Two-sided bounds on the π ionization energies of diformamide

Diformamide, C₂H₃NO₂, is the planar all-trans zigzag O–CH–NH–CH–O, numbered 1 to 5 in that order. Its chain bonds lie in the yz plane at ±30° to +y, with the even atoms towards +z, and all its angles are 120°. Its bonds, and their symmetric copies, are O1–C2 = 1.21, C2–N3 = 1.39, C–H = 1.09 and N–H = 1.01 Å. Ĥ is the Coulomb Hamiltonian of 6 π electrons (32 more are frozen) in 5 orbitals: π₁² π₂² π₃² of Hartree–Fock (RHF) in cc-pVDZ, and the 2 virtual π combinations closest to the STO-3G space. Its rounded integrals define a finite-basis problem, not the continuum one. Energies are in eV, with totals counted from E(RHF) = −281.688 Eh. The Fock levels are π₁ −17.05 (37% on N3), π₂ −14.83 (32% each on O1 and O5), π₃ −11.67 (47% on N3), π₄ 5.50 (32% each on C2 and C4) and π₅ 7.91 (30% each on C2 and C4). Percentages are uncertified weights of orbitals on atoms and, below, of vectors in excitations i → a of the RHF determinant (only the largest are listed).

ψ is the lowest of 28 ¹A₁ states (in C₂v). Bound the vertical ionization energies I₁ ≤ I₂ ≤ …, counted within each symmetry, to ²B₁ and ²A₂ states of C₂H₃NO₂⁺ in the same orbitals, with trial spaces of up to n + 1 holes and n particles (1h, 2h1p, …) and sharp floors under higher levels. Bounds are rounded outwards. Widths are taken from the printed bounds; other table entries, intermediate steps and diagnostics use unrounded values.

As exceptions, the intervals for I + ε and comparisons between bounds come from the printed numbers. In the tables, the Ritz value θ₁ is an upper bound, and so is rounded up.

A converged Temple bound fixes ψ's energy at −1.3761. Counted from there, Ritz values θ_j are upper bounds on I_j. Let W be the Gram matrix of their residuals, with W₁₁ = σ₁². Let β_m be level m + 1, rounded down after an untimed diagonalization and proved by a Cholesky factorization, so that I_(m+1) ≥ β_m. If θ_m < β_m, the eigenvalues of the m×m matrix θ_j δ_jk − W_jk/√((β_m − θ_j)(β_m − θ_k)) are lower bounds on I₁ to I_m (Lehmann; Temple for m = 1).

²B₁ has 39 states, beginning with 87% π₃ hole, 66% π₁ hole, 22% π₃² → π₅ and 22% π₁ π₂ → π₄, and β₁ = 15.16, β₂ = 20.49 and β₃ = 22.54. The bare π₃ hole has θ = 11.672 + 1.376, and 43% of its variance is from 2h1p terms; its largest part is 18% π₁ π₂ π₃ → π₄ π₅. At 2h1p, θ₁ = 11.915, θ₂ = 16.690, W₁₁ = 31.90, W₂₂ = 33.57 and |W₁₂| = 6.010. Temple gives I₁ ≥ 11.915 − 31.90/(15.16 − 11.915) ≈ 2.08. For m = 2 the diagonal is 11.915 − 31.90/8.575 = 8.19 and 16.690 − 33.57/3.800 = 7.86, and the coupling 6.010/√(8.575×3.800) = 1.05, so I₁ ≥ 6.95 and I₂ ≥ 9.09.
space | size | ms | θ₁ | σ₁ | I₁ ≥ (m = 1) | I₁ ≥ (m = 2) | I₁ ≥ (m = 3) | I₂ without β₁
1h | 2 | 0.7 | 13.05 | 6.67 | −8.03 | −0.85 | – | [7.48, 18.43]
2h1p | 11 | 0.8 | 11.92 | 5.65 | 2.08 | 6.95 | −10.38 | [9.09, 16.70]
3h2p | 28 | 0.9 | 10.74 | 2.13 | 9.71 | 10.27 | 10.33 | [14.00, 15.42]
4h3p | 37 | 1 | 10.65 | 1.18 | 10.33 | 10.50 | 10.52 | [14.97, 15.20]
At 3h2p, m = 3 is 2.5 times as tight as Temple. At 2h1p, m = 3 is 2.3 times looser than Temple.

²A₂ has 36 states, beginning with 72% π₂ hole, 26% π₂² → π₄, 17% π₁² → π₄ and 46% π₂ π₃ → π₅, and β₁ = 19.10, β₂ = 21.54 and β₃ = 26.05. The bare π₂ hole has θ = 14.825 + 1.376, and 40% of its variance is from 2h1p terms; its largest part is 14% π₁ π₃ → π₄. At 2h1p, Temple gives I₁ ≥ 14.630 − 5.105²/(19.10 − 14.630) ≈ 8.79.
space | size | ms | θ₁ | σ₁ | I₁ ≥ (m = 1) | I₁ ≥ (m = 2) | I₁ ≥ (m = 3)
1h | 1 | 0.5 | 16.21 | 5.70 | 5.00 | – | –
2h1p | 10 | 0.8 | 14.64 | 5.10 | 8.79 | 1.61 | 11.57
3h2p | 26 | 0.9 | 13.69 | 2.39 | 12.62 | 12.73 | 13.03
4h3p | 35 | 1 | 13.510 | 0.771 | 13.403 | 13.434 | 13.461
At 4h3p, m = 3 is 2.2 times as tight as Temple. At 2h1p, m = 2 is 2.2 times looser than Temple.

The best bounds, including those from β, compare with Koopmans' theorem (ε is the Fock level, as rounded) as follows, for the distinct tabulated levels enclosed to within 2 eV:
state | largest part | I | width/I | Koopmans' −ε | I + ε
1 ²B₁ | 87% π₃ hole | [10.52, 10.65] | 1.2% | 11.67 | [−1.15, −1.02]
1 ²A₂ | 72% π₂ hole | [13.461, 13.510] | 0.36% | 14.83 | [−1.369, −1.320]
2 ²B₁ | 66% π₁ hole | [15.16, 15.20] | 0.26% | 17.05 | [−1.89, −1.85]